Extended Bose–Hubbard model on the simple cubic lattice at filling 1/3

Each site of the infinite simple cubic lattice holds any number of bosons, n = b†b. A site has 6 neighbours.
H = −Σ_⟨ij⟩ K_ij + (1/3) Σ_⟨ij⟩ n_i n_j + Σ u_i, with K_ij = b_i†b_j + h.c. and u = 4n(n − 1).
Bound e, the lowest energy per site at mean density ⟨n⟩ = 1/3.

Bounds and percentage ranges are rounded outwards (lower ends down, upper ends up). Gaps and other percentages come from the printed numbers.

Anderson's bound writes H as a sum of overlapping cluster Hamiltonians h, each at least its lowest level. A chemical potential handles the density: replacing u by v = u + 6n shifts e by 2. Each h conserves N = Σ n, so small N can be diagonalized (levels at or near the minimum are rounded down, to certified floors). For the tail of large N, h is bounded by a sum of one-site floors, since ±K_ij ≤ n_i + n_j, and n_i n_j ≥ 0.
A bond has h = −K₁₂ + (1/3)n₁n₂ + (1/6)(v₁ + v₂). On |1, 1⟩, |2, 0⟩ (symmetrized) it is [7/3, −2; −2, 10/3]. For N = 0…2 the lowest levels are 0, −0.0001, 0.772. For whole n the floor is (2/3)n² − (2/3)n ≥ 0 on each end, so h ≥ 0 for all N. So e ≥ −2 + 3 × (−0.0001) ≥ −2.001.

For the star of bonds around a site, let h be 0.55u + 2.07n at the centre, plus the mean of 0.45u + 1.8n − 3K + n n_centre over its 6 neighbours. For N = 0…5 the lowest levels are 0, −0.326, −0.459, −0.4589, −0.347, −0.132, and none is below 0.188 from there to N = 11. For whole n the floor is 2.2n² − 3.13n ≥ 0.6n − 1.53 on the centre and 0.3n² − 0.5n ≥ 0.6n − 1 on each of 6 tips, so h ≥ 0.6N − 7.53, which is at least −0.33 from N = 12 on. The stars add up to H with u replaced by u + 3.87n, so e ≥ −1.29 − 0.459 ≥ −1.749.

Trial states bound e from above. The best Gutzwiller product of one-site states that was found has probabilities P(0), P(1), … ≈ 0.688, 0.290, 0.021, 0.001, <0.001, … with |⟨b⟩| = 0.56. From its unrounded amplitudes, on-site energy 0.178, neighbours' interaction 0.111 and hopping −1.898 give e ≤ −1.609. Products of clusters of 2 sites, holding 1/6 of the bonds, give −1.613. Those of 4 sites, holding 1/3 of the bonds, give −1.617.

In the table, a cluster's bonds first have equal weights within a class, each with its share of its ends. Then each u, n, K_ij and n_i n_j gets its own weight. The chemical potential is optimized for every entry. Sectors up to the listed N are certified one by one, on symmetric states, which hold the lowest level by Perron–Frobenius. A double star is a bond and every bond that touches it. An asterisk means that the tail's floor is reached, so a higher N could do better. Gaps from the reweighted bounds to −1.617 are relative to T = 1.90, the size of the hopping energy in the cluster product.
clusters | sites | N ≤ | states in the largest sector | e ≥ (equal) | e ≥ (reweighted) | gap | seconds
bonds | 2 | 24 | 13 | −2.001 | −2.001 | 20% | 0.1
4-rings | 4 | 5 | 10 | −1.842 | −1.842 | 12% | 0.06
two 4-rings on one bond | 6, 6 | 8 | 343 | −1.812 | −1.802 | 9.7% | 1
stars | 7 | 12 | 227 | −1.754 | −1.749 | 6.9% | 0.4
double stars | 12 | 19 | 53617 | −1.726 | −1.709* | 4.8% | 35

For the double stars, leaving the weights of n, of u or of the bonds unoptimized gives −1.714, −1.713 or −1.725. With all weights free, also making equivalent sites agree on every P(n) up to n = 4 adds nothing visible. Thus −1.709 ≤ e ≤ −1.617, and the Gutzwiller bound is too high by 0.42% to 5.3% of T.

With the hopping scaled by s, using reweighted stars:
s | e ≥ | Gutzwiller e ≤ | its largest |⟨b⟩|
1/4 | −0.343 | −0.259 | 0.52
1/2 | −0.796 | −0.685 | 0.54
3/4 | −1.268 | −1.139 | 0.56
5/4 | −2.236 | −2.087 | 0.57
3/2 | −2.727 | −2.570 | 0.57
2 | −3.713 | −3.547 | 0.57
As e is concave in s, the true hopping energy at s = 1 is at least (−3.713 + 1.617)/1 = −2.096 and at most (−1.617 + 0.343)/0.75 < −1.698.